A few dressed operators in place of all of T1 and T2: the valence electrons of BeO⁺ at 1.16 Å

BeO⁺, with its nuclei 1.16 Å apart along z. We keep 7 electrons in 8 localized ROHF/cc-pVDZ orbitals of the doublet, and freeze the other 4. Filled in the mean field: 1 = σ(Be–O), 2 = sp(O), 3 = πx(Be–O). Half filled: 4 = py(O). Empty: 5 = sp(Be), 6 = πx*(Be–O), 7 = py(Be), 8 = σ*(Be–O).

H = Σ h_pq E_pq + ½ Σ (pq|rs)(E_pq E_rs − δ_qr E_ps), where E_pq = a_p†a_q + b_p†b_q, and a and b annihilate up and down electrons. Our bounds are for this finite model, defined by these rounded integrals, with h_pq = h_qp, (pq|rs) = (qp|rs) = (rs|pq) and all others zero. Repulsion integrals under 12 were replaced by their mean field. All energies are in millihartree.
h11 = −5755, h22 = −5059, h33 = −4766, h44 = −4884, h55 = −2175, h66 = −2714, h77 = −2616, h88 = −2698, h12 = −35, h15 = 162, h18 = 715, h25 = −142, h36 = 824, h47 = 710, h58 = −285
(11|11) = 850, (11|22) = 707, (11|33) = 716, (11|44) = 737, (11|55) = 290, (11|66) = 416, (11|77) = 398, (11|88) = 466, (22|22) = 853, (22|33) = 667, (22|44) = 690, (22|55) = 243, (22|66) = 373, (22|77) = 353, (22|88) = 412, (33|33) = 695, (33|44) = 648, (33|55) = 271, (33|66) = 402, (33|77) = 362, (33|88) = 425, (44|44) = 739, (44|55) = 267, (44|66) = 381, (44|77) = 385, (44|88) = 431, (55|55) = 420, (55|66) = 338, (55|77) = 341, (55|88) = 282, (66|66) = 372, (66|77) = 335, (66|88) = 325, (77|77) = 368, (77|88) = 320, (88|88) = 340
(12|12) = 104, (13|13) = 132, (14|14) = 137, (16|16) = 20, (17|17) = 16, (18|18) = 67, (23|23) = 44, (24|24) = 47, (26|26) = 17, (27|27) = 14, (28|28) = 15, (34|34) = 34, (36|36) = 83, (38|38) = 27, (47|47) = 68, (48|48) = 26, (56|56) = 54, (57|57) = 56, (58|58) = 24, (67|67) = 17, (68|68) = 28, (78|78) = 29
(11|12) = −77, (11|15) = −38, (11|18) = −147, (11|25) = 27, (11|36) = −140, (11|47) = −124, (11|58) = 44, (22|12) = 70, (22|15) = −24, (22|18) = −122, (22|25) = 29, (22|36) = −162, (22|47) = −145, (22|58) = 35, (33|15) = −25, (33|18) = −112, (33|25) = 19, (33|36) = −144, (33|47) = −111, (33|58) = 38, (44|15) = −26, (44|18) = −122, (44|25) = 21, (44|36) = −135, (44|47) = −139, (44|58) = 40, (55|12) = −35, (55|28) = −19, (55|36) = 32, (55|47) = 28, (55|58) = −36, (66|12) = −24, (66|18) = −24, (66|28) = −18, (66|47) = −14, (77|12) = −28, (77|18) = −17, (77|28) = −19, (88|12) = −30, (88|18) = −41, (88|36) = −38, (88|47) = −34, (88|58) = 18
(12|36) = −28, (12|47) = −26, (13|16) = −37, (13|23) = 25, (13|26) = −30, (13|38) = −13, (13|56) = 22, (13|68) = 43, (14|17) = −30, (14|24) = 28, (14|27) = −28, (14|48) = −18, (14|57) = 22, (14|78) = 42, (15|18) = 14, (16|23) = −17, (16|38) = 18, (17|24) = −16, (17|48) = 17, (18|28) = −13, (18|36) = 59, (18|47) = 54, (23|26) = −21, (24|27) = −19, (26|68) = −12, (27|78) = −12, (35|56) = 15, (36|47) = 60, (38|56) = 13, (45|57) = 12, (48|57) = 12, (56|68) = 21, (57|78) = 22

Can we bound the energy E of the lowest doublet to within 3 with a few well-chosen sums of cubic operators? The variational 2-RDM (two-electron reduced density matrix) lower bound, or bootstrap, is a semidefinite program. Its unknowns are the one- and two-body moments (expectation values), and it minimizes ⟨H⟩ under conditions that the true state meets. The moments that it finds, the minimizer, need not be those of any state. They can be taken real, and averaged over spin rotations and the changes of orbitals' signs that leave H unchanged. For an open shell, averaging over rotations makes the program smaller but the bound weaker. We start with the sum rules ⟨N⟩ = 7, ⟨E_pq N⟩ = 7⟨E_pq⟩ and ⟨S²⟩ = ¾, and with ⟨O†O⟩ ≥ 0 for every O that removes two electrons (the P condition), adds two (Q) or moves one (G). The three-index conditions T1 and T2 are large, so we impose them only on a few chosen operators, such as eigenvectors of their matrices at the current minimizer. Each can give a separate inequality, or a row of a small matrix, which covers their combinations too. At each step we try further conditions, shortlist them by their results, and from that list keep the cheapest that meets the target, or else the cheapest that gains at least three quarters as much as the best.

For orbital 1, say, α1 = a1†a1, β1 = b1†b1, α1′ = 1 − α1, n1 = E11, m1 = 2 − n1, q1 = n1 − 1, S1 is its spin, and z1, s1 and d1 project on zero, single and double occupation. A configuration lists the number of electrons in each orbital. The upper bound comes from a truncated configuration-interaction (CI) trial state, here CISD (up to two electrons moved from 22210000), at −21936.77. Its main configurations, with their weights rounded down, are 22210000 98.2%, 22010200 0.46%, 22100110 0.41%, 12110101 0.20%, 22110100 0.19%, 22200010 0.08%. We build several such states with the help of full CI, which is affordable here, and pick one with a small error. Full CI also guides the search, by showing how much is left to gain. Numbers are computed in floating point unless they are called proved. Proved bounds are rounded outwards. Unproved energies and gains can be off by 1 in their last digit, as we round them so that they add up. Working uses the printed numbers, an expectation value given without working uses the unrounded moments, and a 0 may be a small number rounded.

Step 1. P, Q and G give −21949.19, which leaves a gap of 12.42. We show a few of the moments, rounded, in units of 10⁻⁴. We mostly pick ones that differ a lot from the trial state's, or that a test below depends on.
moment | meaning | trial state | minimizer
m3 | holes in πx(Be–O) | 182 | 4553
q4 | excess electrons in py(O) | −47 | 4233
s4 | py(O) singly occupied | 9930 | 5675
m1m2 | holes in σ(Be–O) times holes in sp(O) | 6 | 134
m1n8 | holes in σ(Be–O) times electrons in σ*(Be–O) | 50 | 114
E74 | an electron from py(O) to py(Be) | 257 | 937
E63E74 | electrons from πx(Be–O) to πx*(Be–O) and from py(O) to py(Be) | −900 | −1459
Against the trial state, the minimizer changes the terms of H that move no electrons by +26.5. Among the others, it saves most on moving an electron from py(O) to py(Be) (−9.3), then two electrons from πx(Be–O) and py(O) to πx*(Be–O) and py(Be) (−6.7), then a pair from py(O) to py(Be) (−5.3).

Erdahl's T1 condition is ⟨O†O + OO†⟩ ≥ 0 for any sum O of products of three annihilators. The three-body terms cancel. T2 is like T1, but for products of a creator followed by two annihilators.
We count one eigenvector for each spin multiplet, and mark the quartets with a star. T1's lowest eigenvalues are −46, −46, −38, −37, −36, −31, −22, −22, −22, −21, −21, −21*, −21*, −21. T2's lowest eigenvalues are −60, −49, −47, −43, −40, −37, −35, −33, −32, −31, −31, −28*, −28, −27*. The lowest eigenvector of T2 begins 0.39 a1†b4a4 − 0.30 b4†b7b1 − 0.28 b3†b6b1 + 0.26 a1†b3a3 + 0.25 a2†b4a4 − 0.25 a4†a7b1. These terms carry 51% of its weight, and on their own give ⟨O†O + OO†⟩ = 78, so the small terms are what makes it negative.

To find the numbered tests, we scan thousands of simple three-index inequalities at the minimizer, and pick a few that it breaks, favouring short ones with a large estimated gain.

(1) This tests the amplitude for moving an electron from σ(Be–O) to sp(O) with the T2 operators u = b2†a1a8, v = b1†a1a8 and w = b1†a2a8, writing (u,v) for ⟨u†v + vu†⟩.
(u,u) = ⟨α1β2′α8 + α1′β2α8′⟩ = ⟨½ m1 − ¼ m1m2 − ¼ m1n8 + ¼ m2n8 + ⅓ S1·S2 + ⅓ S1·S8 + ⅓ S2·S8⟩ = ½(93) − ¼(134) − ¼(114) + ¼(61) + ⅓(4) + ⅓(−22) + ⅓(5) ≈ −4.6, which is already impossible
(v,v) = ⟨α1β1′α8 + α1′β1α8′⟩ = ⟨½ m1 − z1 + ⅔ S1·S8⟩ = ½(93) − 28 + ⅔(−22) ≈ 3.8
(w,w) = ⟨β1′α2α8 + β1α2′α8′⟩ = ⟨½ m2 − ¼ m1m2 + ¼ m1n8 − ¼ m2n8 + ⅓ S1·S2 + ⅓ S1·S8 + ⅓ S2·S8⟩ = ½(153) − ¼(134) + ¼(114) − ¼(61) + ⅓(4) + ⅓(−22) + ⅓(5) ≈ 52
(u,v) = ⟨b2†b1α1′ − b2†b1α8⟩ = ⟨½ E21m1 − ⅓ E21n8 − ⅙ E81E28⟩ = ½(−17) − ⅓(2) − ⅙(−17) ≈ −6.3
(u,w) = ⟨−a2†b2†b1a1⟩ = ⟨−½ E21²⟩ = −½(29) = −14.5
(v,w) = ⟨−a2†a1 + a2†a1β1′ + a2†a1α8⟩ = ⟨−½ E21 + ½ E21m1 + ⅙ E21n8 − ⅙ E81E28⟩ = −½(−2) + ½(−17) + ⅙(2) − ⅙(−17) ≈ −4.3
For O = 3u + 2v + w, (O,O) = 9(−4.6) + 4(3.8) + 52 + 12(−6.3) + 6(−14.5) + 4(−4.3) = −154, which is impossible. The trial state gives 50.

T2′ extends T2 by letting each of its two squares add its own single annihilators, on any of the same orbitals, to O. Three sets in braces give the orbitals for each of O's three factors. Eigenvectors halfway to the trial state are taken at the mean of its moments and the minimizer's.
A condition's cost is its number of Lagrange multipliers: one for an equation or inequality, and r(r + 1)/2 for each spin block with r rows, which makes 6304 for P, Q and G. Its gain is the rise in the bound when we add it and solve again.
To search for good orbitals for a type of condition, we estimate the gains of many choices, solve with up to three of the most promising, and list the best. Other candidates may just take the orbitals of a numbered test. In all we solve with 12 conditions, and list 11.
condition | cost | gain
lowest T1 eigenvector | 1 | 0.34
lowest T2 eigenvector | 1 | 0.93
(1) with any coefficients | 6 | 0.41
12 lowest T1 eigenvectors as separate inequalities | 12 | 2.16
12 lowest T2 eigenvectors as separate inequalities | 12 | 1.80
12 lowest T2 eigenvectors halfway to the trial state as one matrix | 58 | 2.43
12 lowest T1 eigenvectors as one matrix | 67 | 2.26
12 lowest T2 eigenvectors as one matrix | 67 | 2.18
24 lowest T1 eigenvectors as one matrix | 205 | 3.29
T2′ on the commutators [H, a_p] | 300 | 0.14
T1 on {3,4}{3,6,7}{1,3,4,7} | 423 | 1.04
We keep the 24 lowest T1 eigenvectors as one matrix, and the gap falls to 9.13.

Step 2.
moment | meaning | trial state | minimizer
m3 | holes in πx(Be–O) | 182 | 4501
q4 | excess electrons in py(O) | −47 | 4203
z1 | σ(Be–O) empty | 8 | 19
m1m2 | holes in σ(Be–O) times holes in sp(O) | 6 | 72
E74 | an electron from py(O) to py(Be) | 257 | 877

T1's lowest eigenvalues are −20, −19, −18, −18, −16, −15, −12, −11, −9.4, −8.9, −8.6, −6.9, −5.8, −5.0*. T2's lowest eigenvalues are −49, −44, −42, −34, −29, −22, −21, −21, −20, −18, −18, −17, −16, −14. The lowest eigenvector of T2 begins 0.40 b2†b6b2 − 0.33 b3†b6b3 − 0.32 b4†b6b4 − 0.32 a4†b6a4 − 0.31 a3†b6a3. These terms carry 57% of its weight, and on their own give ⟨O†O + OO†⟩ = 3090.

(2) This tests the amplitude for moving an electron from σ(Be–O) to sp(O) with the T2 operators u = b1†a1a8 and v = b2†a1a8.
(u,u) = ⟨α1β1′α8 + α1′β1α8′⟩ = ⟨½ m1 − z1 + ⅔ S1·S8⟩ = ½(75) − 19 + ⅔(−18) = 6.5
(v,v) = ⟨α1β2′α8 + α1′β2α8′⟩ = ⟨½ m1 − ¼ m1m2 − ¼ m1n8 + ¼ m2n8 + ⅓ S1·S2 + ⅓ S1·S8 + ⅓ S2·S8⟩ = ½(75) − ¼(72) − ¼(91) + ¼(56) + ⅓(−4) + ⅓(−18) + ⅓(−9) ≈ 0.4
(u,v) = ⟨b2†b1α1′ − b2†b1α8⟩ = ⟨½ E21m1 − ⅓ E21n8 − ⅙ E81E28⟩ = ½(−11) − ⅓(15) − ⅙(−11) ≈ −8.7
For O = u + v, (O,O) = 6.5 + 0.4 + 2(−8.7) = −10.5, which is impossible. The trial state gives 8.7.

We solve with 11 conditions, and list 10.
condition | cost | gain
lowest T1 eigenvector | 1 | 0.09
lowest T2 eigenvector | 1 | 0.07
(2) with any coefficients | 3 | 0.08
12 lowest T1 eigenvectors as separate inequalities | 12 | 0.27
12 lowest T2 eigenvectors as separate inequalities | 12 | 0.37
12 lowest T2 eigenvectors halfway to the trial state as one matrix | 58 | 0.74
12 lowest T1 eigenvectors as one matrix | 78 | 0.44
12 lowest T2 eigenvectors as one matrix | 78 | 0.52
T1 on {3,6}{3,4,7}{4,6,7} | 181 | 0.16
12 lowest T1 eigenvectors in one matrix with those kept | 511 | 0.76
We keep the 12 lowest T2 eigenvectors halfway to the trial state as one matrix, and the gap falls to 8.39.

Step 3.
moment | meaning | trial state | minimizer
d8 | σ*(Be–O) doubly occupied | 8 | 20
q4 | excess electrons in py(O) | −47 | 4490
s4 | py(O) singly occupied | 9930 | 5457
S3·S8 | spin correlation of πx(Be–O) and σ*(Be–O) | 5 | −1
E74 | an electron from py(O) to py(Be) | 257 | 913

T1's lowest eigenvalues are −22, −20, −18, −15, −13, −9.3, −6.7, −6.5, −6.2, −6.0, −4.5, −4.2*, −3.5, −3.5. T2's lowest eigenvalues are −24, −18, −17, −16, −15, −11*, −11, −11, −11, −11, −10*, −10*, −10, −9.7. The lowest eigenvector of T2 begins 0.48 a1†b4a4 − 0.36 b4†b7b1 − 0.31 b3†b6b1 − 0.26 a4†a7b1 − 0.25 a3†a6b1. These terms carry 59% of its weight, and on their own give ⟨O†O + OO†⟩ = 102.

(3) This tests the amplitude for moving two electrons from σ(Be–O) and πx*(Be–O) to πx(Be–O) and σ*(Be–O) with the T2 operators u = b8†a3a8, v = b6†a3a6 and w = b8†a1a6.
(u,u) = ⟨α3α8β8′ + α3′α8′β8⟩ = ⟨½ n8 − d8 + ⅔ S3·S8⟩ = ½(64) − 20 + ⅔(−1) ≈ 11.3
(v,v) = ⟨α3α6β6′ + α3′α6′β6⟩ = ⟨½ n6 − d6 + ⅔ S3·S6⟩ = ½(182) − 48 + ⅔(−59) ≈ 3.7
(w,w) = ⟨α1α6β8′ + α1′α6′β8⟩ = ⟨½ n6 − ¼ m1n6 + ¼ m1n8 − ¼ n6n8 + ⅓ S1·S6 + ⅓ S1·S8 + ⅓ S6·S8⟩ = ½(182) − ¼(55) + ¼(83) − ¼(29) + ⅓(5) + ⅓(−19) + ⅓(−11) ≈ 82
(u,v) = ⟨−a6†b8†b6a8⟩ = ⟨⅔ S6·S8⟩ = ⅔(−11) ≈ −7.3
(u,w) = ⟨a3†a8†a6a1⟩ = ⟨⅙ E31E86 − ⅙ E81E36⟩ = ⅙(−96) − ⅙(127) ≈ −37
(v,w) = ⟨−a3†b8†b6a1⟩ = ⟨−⅓ E31E86 − ⅙ E81E36⟩ = −⅓(−96) − ⅙(127) ≈ 10.8
For O = 5u + 2v + 2w, (O,O) = 25(11.3) + 4(3.7) + 4(82) + 20(−7.3) + 20(−37) + 8(10.8) ≈ −174, which is impossible. The trial state gives 137. Mixing in 174/311 ≈ 56% of the trial state would repair it, so alone it can close at most that much of the gap.

We solve with 12 conditions, and list 11.
condition | cost | gain
(3) alone | 1 | 0.07
12 lowest T1 eigenvectors as separate inequalities | 12 | 0.42
12 lowest T2 eigenvectors as separate inequalities | 12 | 1.10
12 lowest T2 eigenvectors as one matrix | 51 | 1.21
12 lowest T1 eigenvectors as one matrix | 67 | 0.59
24 lowest T1 eigenvectors as one matrix | 205 | 0.69
24 lowest T2 eigenvectors as one matrix | 205 | 1.55
12 lowest T2 eigenvectors in one matrix with those kept | 205 | 1.34
T2′ on the commutators [H, a_p] | 300 | 0.02
T2 on {1,8}†{4,7}{1,2,8} | 378 | 0.21
12 lowest T1 eigenvectors in one matrix with those kept | 486 | 0.94
We keep the 12 lowest T2 eigenvectors as one matrix, and the gap falls to 7.18.

Step 4.
moment | meaning | trial state | minimizer
q4 | excess electrons in py(O) | −47 | 4447
s4 | py(O) singly occupied | 9930 | 5425
m2n6 | holes in sp(O) times electrons in πx*(Be–O) | 4 | 72
m2n8 | holes in sp(O) times electrons in σ*(Be–O) | 4 | 58
E74 | an electron from py(O) to py(Be) | 257 | 949
Against the trial state, the minimizer changes the terms of H that move no electrons by +18.7. Among the others, it saves most on moving an electron from py(O) to py(Be) (−8.8), then a pair from py(O) to py(Be) (−5.2), then an electron from πx(Be–O) to πx*(Be–O) (−4.1).

T1's lowest eigenvalues are −15, −15, −13, −11, −11, −10, −8.8, −7.9, −7.8, −5.6, −5.4, −4.9, −3.8, −3.5. T2's lowest eigenvalues are −17, −15, −14, −14, −12, −11, −11, −10, −9.5, −8.9, −8.6, −7.3*, −7.1, −6.7. The lowest eigenvector of T2 begins 0.46 a1†b2a2 − 0.41 b2†b8b1 − 0.27 a1†b1a1 − 0.22 a2†b8a1 + 0.19 b4†b7b1. These terms carry 54% of its weight, and on their own give ⟨O†O + OO†⟩ = 798.

(4) This tests the amplitude for moving two electrons from πx(Be–O) and πx*(Be–O) to σ(Be–O) and σ*(Be–O) with the T1 operators u = b2a3a6, v = a1b2a8 and w = b1a3a6.
(u,u) = ⟨β2α3α6 + β2′α3′α6′⟩ = ⟨½ n6 + ¼ m2m3 − ¼ m2n6 − ¼ m3n6 − ⅓ S2·S3 − ⅓ S2·S6 + ⅓ S3·S6⟩ = ½(184) + ¼(55) − ¼(72) − ¼(272) − ⅓(10) − ⅓(1) + ⅓(−61) = −4.25, which is already impossible
(v,v) = ⟨α1β2α8 + α1′β2′α8′⟩ = ⟨½ n8 + ¼ m1m2 − ¼ m1n8 − ¼ m2n8 − ⅓ S1·S2 + ⅓ S1·S8 − ⅓ S2·S8⟩ = ½(62) + ¼(66) − ¼(77) − ¼(58) − ⅓(6) + ⅓(−19) − ⅓(2) = 4.75
(w,w) = ⟨β1α3α6 + β1′α3′α6′⟩ = ⟨½ n6 + ¼ m1m3 − ¼ m1n6 − ¼ m3n6 − ⅓ S1·S3 − ⅓ S1·S6 + ⅓ S3·S6⟩ = ½(184) + ¼(35) − ¼(41) − ¼(272) − ⅓(−6) − ⅓(6) + ⅓(−61) ≈ 2.2
(u,v) = ⟨−a1†a8†a6a3⟩ = ⟨−⅙ E13E86 + ⅙ E83E16⟩ = −⅙(−17) + ⅙(2) ≈ 3.2
(u,w) = ⟨−b2†b1α3′ + b2†b1α6⟩ = ⟨−⅓ E21m3 + ⅓ E21n6 + ⅙ E23E31 + ⅙ E61E26⟩ = −⅓(9) + ⅓(1) + ⅙(3) + ⅙(−1) ≈ −2.3
(v,w) = 0
For O = 2u − v + w, (O,O) = 4(−4.25) + 4.75 + 2.2 − 4(3.2) + 4(−2.3) − 2(0) ≈ −32, which is impossible. The trial state gives 7.5.

We solve with 11 conditions, and list 10.
condition | cost | gain
lowest T1 eigenvector | 1 | 0.06
(4) with any coefficients | 6 | 0.04
12 lowest T1 eigenvectors as separate inequalities | 12 | 0.32
12 lowest T2 eigenvectors as separate inequalities | 12 | 0.33
12 lowest T2 eigenvectors halfway to the trial state as one matrix | 46 | 0.70
12 lowest T2 eigenvectors as one matrix | 67 | 0.54
12 lowest T1 eigenvectors as one matrix | 78 | 0.41
T2 on {1,8}†{2,8}{1,2,8} | 157 | 0.03
12 lowest T2 eigenvectors in one matrix with those kept | 486 | 0.94
12 lowest T1 eigenvectors in one matrix with those kept | 511 | 0.63
We keep the 12 lowest T2 eigenvectors in one matrix with those kept, and the gap falls to 6.24.

Step 5.
moment | meaning | trial state | minimizer
q4 | excess electrons in py(O) | −47 | 3450
s4 | py(O) singly occupied | 9930 | 6485
m2n6 | holes in sp(O) times electrons in πx*(Be–O) | 4 | 75
S2·S6 | spin correlation of sp(O) and πx*(Be–O) | 0 | 5
E74 | an electron from py(O) to py(Be) | 257 | 608

T1's lowest eigenvalues are −14, −14, −12, −11, −8.2, −6.0, −5.2, −4.6*, −4.4, −3.7, −3.7, −2.8*, −2.6*, −2.2. T2's lowest eigenvalues are −8.4, −7.9, −7.6, −6.6, −6.5, −6.1*, −5.8, −5.7, −5.1, −4.7, −4.6, −4.3, −4.1*, −4.0. The lowest eigenvector of T1 begins 0.79 b6b4a4 − 0.41 b7a4b3 + 0.34 a7b4b3 + 0.12 b8b3a2 + 0.11 b8b6a2. These terms carry 93% of its weight, and on their own give ⟨O†O + OO†⟩ = 13.

(5) This tests a diagonal element of T1 on sp(O), πx(Be–O) and πx*(Be–O), with u = b2a3a6.
(u,u) = ⟨β2α3α6 + β2′α3′α6′⟩ = ⟨½ n6 + ¼ m2m3 − ¼ m2n6 − ¼ m3n6 − ⅓ S2·S3 − ⅓ S2·S6 + ⅓ S3·S6⟩ = ½(176) + ¼(45) − ¼(75) − ¼(263) − ⅓(2) − ⅓(5) + ⅓(−57) ≈ −6.6, which is impossible. The trial state gives 1.4. So alone it can close at most 6.6/8 ≈ 82% of the gap.

condition | cost | gain
lowest T1 eigenvector | 1 | 0.04
(5) alone | 1 | 0.03
12 lowest T1 eigenvectors as separate inequalities | 12 | 0.17
12 lowest T2 eigenvectors as separate inequalities | 12 | 0.14
12 lowest T2 eigenvectors halfway to the trial state as one matrix | 42 | 0.22
12 lowest T1 eigenvectors as one matrix | 58 | 0.22
12 lowest T2 eigenvectors as one matrix | 67 | 0.20
T2 on {1,8}†{1,2}{4,7} | 172 | 0.03
12 lowest T1 eigenvectors in one matrix with those kept | 463 | 0.37
12 lowest T2 eigenvectors in one matrix with those kept | 889 | 0.42
We keep the 12 lowest T1 eigenvectors in one matrix with those kept, and the gap falls to 5.87.

Step 6.
moment | meaning | trial state | minimizer
m3 | holes in πx(Be–O) | 182 | 4198
q4 | excess electrons in py(O) | −47 | 3981
s4 | py(O) singly occupied | 9930 | 5919
E74 | an electron from py(O) to py(Be) | 257 | 801
E74² | a pair from py(O) to py(Be) | 0 | −619

T1's lowest eigenvalues are −9.6, −6.5, −4.7, −3.9, −3.3, −3.2, −2.9, −2.6, −2.2*, −2.1, −2.0, −1.6, −1.5, −1.4*. T2's lowest eigenvalues are −7.8, −7.3, −6.2, −5.9, −5.9*, −5.5, −5.2, −4.9*, −4.7*, −4.4, −4.2, −4.2*, −3.7, −3.6. The lowest eigenvector of T1 begins 0.82 b7b3a3 + 0.40 b6b4a3 − 0.23 a6b4b3 − 0.17 b6a4b3 − 0.13 a8b4b1. These terms carry 93% of its weight, and on their own give ⟨O†O + OO†⟩ = 18.

We solve with 10 conditions, and list 9.
condition | cost | gain
12 lowest T1 eigenvectors as separate inequalities | 12 | 0.15
12 lowest T2 eigenvectors as separate inequalities | 12 | 0.17
6 lowest T1 eigenvectors halfway to the trial state as one matrix | 16 | 0.11
12 lowest T2 eigenvectors as one matrix | 46 | 0.23
12 lowest T1 eigenvectors as one matrix | 67 | 0.17
24 lowest T2 eigenvectors as one matrix | 172 | 0.25
T2 on {1,2,5,8}†{1,8}{2,8} | 484 | 0.01
12 lowest T2 eigenvectors in one matrix with those kept | 796 | 0.45
12 lowest T1 eigenvectors in one matrix with those kept | 856 | 0.29
We keep the 12 lowest T2 eigenvectors in one matrix with those kept, and the gap falls to 5.42.

We stop here, at our limit of six steps.

These six additions cost 2059, and fall short of the target. Leaving out each addition in turn would lose 0.00, 0.00, 0.00, 0.00, 0.48 and 0.45. For comparison, P, Q and G would leave 7.42 with all of T1 at a cost of 15792, or 1.94 with all of T2′ at a cost of 164856.

For the member of the multiplet with Sz = S, which S₊ annihilates, instead of the average over rotations, P, Q and G alone would cost 18200 and leave an energy gap of 6.01.

For the conditions that we kept, the Lagrange multipliers write H as a constant plus terms with nonnegative expectation values (a sum-of-squares certificate, too long to print). Rounding them and the trial state, checking in exact arithmetic and rounding the result outwards proves −21942.20 ≤ E ≤ −21936.77.
Evaluating the certificate in the trial state shows where the remaining gap is, rounded so as to add up: 0.83 in P, 0.13 in Q, 0.83 in G, 0.05 in step 1's addition, 0.99 in step 5's addition and 2.59 in step 6's addition. The other conditions have under 0.01 each. Full CI gives −21938.01, so 1.24 of the gap is the trial state's own error.